Young-diagram inequalities for an SU(4) strip with two sites, one triangle and two pentagons per cell

For each n ∈ ℤ, the sites aₙ and bₙ have four states (colours), P swaps two sites, and

H = Σₙ [3 P(aₙ, bₙ) + 4 [P(aₙ, bₙ₊₁) + P(aₙ, aₙ₊₂) + P(bₙ, aₙ₊₂)]].

Bound the ground-state energy per cell, e, in exact rationals.

Bounds are rounded outwards (lower ones down, upper ones up), but values after ≈ are rounded to the nearest. The gap and percentages come from the printed bounds.

Averaged over n, let x = ⟨P(aₙ, bₙ)⟩, y = ⟨P(aₙ, bₙ₊₁)⟩, z = ⟨P(aₙ, aₙ₊₂)⟩ and u = ⟨P(bₙ, aₙ₊₂)⟩, so that e = 3x + 4y + 4z + 4u. A block here is two groups of sites, with one coupling inside each and one between them. The sum P(A) of all swaps in a group equals Σ(column − row) over the boxes of its Young diagram, which has at most four rows and is written by row lengths. The swaps across are P(A; B) = P(A ∪ B) − P(A) − P(B), and α⊗β → γ gives the diagrams of A, B and A ∪ B. A block's lowest level is a linear inequality on the means, and a linear program combines these.

Single bonds give x ≥ −1, y ≥ −1, z ≥ −1 and u ≥ −1, so e ≥ −3 − 4 − 4 − 4 = −15. Such blocks of three or four gain nothing in x, y, z and u alone.

Blocks of five sites:
- P(a₁, b₁, b₃, b₄; a₃) is least for [211]⊗[1] → [2111], at −5 + 2 = −3, so x + y + z + u ≥ −3 (the last optimum had −4).
- P(a₁, b₁, b₄, a₅; a₃) is least for [211]⊗[1] → [2111], at −5 + 2 = −3, so y + 2z + u ≥ −3 (was −4).
Then e = 3(x + y + z + u) + (1/2)y + (1/2)(y + 2z + u) + (1/2)u ≥ −9 − 1/2 − 3/2 − 1/2 = −23/2 = −11.5. An optimal point is x = −1/2, y = −1, z = −1/2, u = −1.

Blocks of up to six sites:
- P(a₁, b₁, b₃, b₄, a₅; a₃) is least for [221]⊗[1] → [2211], at −5 + 2 = −3, tied with [311]⊗[1] → [3111], so x + y + 2z + u ≥ −3 (was −7/2).
- 2P(a₁, a₃; b₁) − P(a₁, a₃) is least for [11]⊗[1] → [111], at 2(−3 + 1) − (−1) = −3, tied with [2]⊗[1] → [21], so 2x − z + 2u ≥ −3.
Then e = (11/5)(x + y + 2z + u) + (2/5)(2x − z + 2u) + (9/5)y + u ≥ −33/5 − 6/5 − 9/5 − 1 = −53/5 = −10.6. An optimal point is x = −3/5, y = −1, z = −1/5, u = −1.

Bring in the uncoupled p = ⟨P(bₙ, bₙ₊₂)⟩, q = ⟨P(aₙ, aₙ₊₃)⟩ and r = ⟨P(bₙ, bₙ₊₃)⟩, which must cancel in the end:
- P(b₁, b₂, a₃, a₄; a₁, b₄) is least for [211]⊗[2] → [2211], at −5 + 2 − 1 = −4, tied with [22]⊗[11] → [2211], [22]⊗[2] → [222] and [31]⊗[11] → [3111], so 2x + 2y + z + p + q + r ≥ −4.
- 2P(b₁, b₃; a₃) − P(b₁, b₃) is least for [11]⊗[1] → [111], at 2(−3 + 1) − (−1) = −3, tied with [2]⊗[1] → [21], so 2x + 2u − p ≥ −3.
- 2P(a₁, a₄; b₂) − P(a₁, a₄) is least for [11]⊗[1] → [111], at 2(−3 + 1) − (−1) = −3, tied with [2]⊗[1] → [21], so 2y + 2u − q ≥ −3.
- 2P(b₁, b₄; a₃) − P(b₁, b₄) is least for [11]⊗[1] → [111], at 2(−3 + 1) − (−1) = −3, tied with [2]⊗[1] → [21], so 2y + 2u − r ≥ −3.
Then e = (13/7)(x + y + 2z + u) + (2/7)(2x + 2y + z + p + q + r) + (2/7)(2x + 2u − p) + (3/7)y + (2/7)(2y + 2u − q) + (2/7)(2y + 2u − r) + (3/7)u ≥ −39/7 − 8/7 − 6/7 − 3/7 − 6/7 − 6/7 − 3/7 = −71/7 ≈ −10.1429. An optimal point is x = −1/7, y = −1, z = −3/7, u = −1, p = 5/7, q = −1, r = −1.

All two-group blocks of up to six among nine consecutive sites (ordered a₁, b₁, a₂, …), with 16 unknowns, give e ≥ −211/21 ≈ −10.0476 from 10 inequalities, a separate certificate that is not printed. The uncoupled p, q and r were picked with hindsight, by trying subsets of the means in this program's certificate.

From above, take products of antisymmetrized blocks. A swap is −1 inside one, and between blocks its mean is the chance of equal colours. Periods of 1, 2, 3 and 4 cells were searched.
- Single sites, repeated every three cells: give colour 1 to a₁, b₃, colour 2 to b₁, a₂ and colour 3 to b₂, a₃. Then x = 0, y = 0, z = 0 and u = 0, so e ≤ 0.
- Pairs, repeated every four cells: antisymmetrize b₁a₃ in colours {1, 2}, a₂b₂ in colours {1, 2}, b₃a₅ in colours {3, 4} and a₄b₄ in colours {3, 4}. Then x = (2×0 − 2×1)/4 = −1/2, y = 0, z = 0 and u = (−2×1 + 2×0)/4 = −1/2, so e ≤ −7/2 = −3.5.
- Up to four sites, repeated every four cells: antisymmetrize a₁b₁a₃b₄ in a singlet and a₂b₂b₃a₄ in a singlet. Then x = (−2×1 + 2×1/4)/4 = −3/8, y = (2×1/4 − 2×1)/4 = −3/8, z = (−2×1 + 2×1/4)/4 = −3/8 and u = (−2×1 + 2×1/4)/4 = −3/8, so e ≤ −45/8 = −5.625.

Numerically, weighted clusters of 8 sites certify e ≥ −10.808 (1 s), and a matrix-product state of bond dimension 32 certifies e ≤ −6.694 (15 s). The gap between the rational bounds −211/21 (from all two-group blocks) and −45/8 is 4.42, about 42% of the best upper bound's depth below the infinite-temperature energy of 3.75.

The matrix-product state has x = −0.695, y = −0.208, z = −0.314, u = −0.630, p = −0.037, q = 0.222 and r = 0.254 (uncertified).

With coupling J on the y, z and u bonds, e = 3x + Jy + Jz + Ju. Leaving out the uncoupled pairs, the inequalities above give:

J | optimal x, y, z, u | e ≥
0 to 3 | −1, −1, −1/5, −3/5 | −3 − (9/5)J
3 to 6 | −3/5, −1, −1/5, −1 | −9/5 − (11/5)J
6 to 12 | 0, −1, −1/2, −1 | −(5/2)J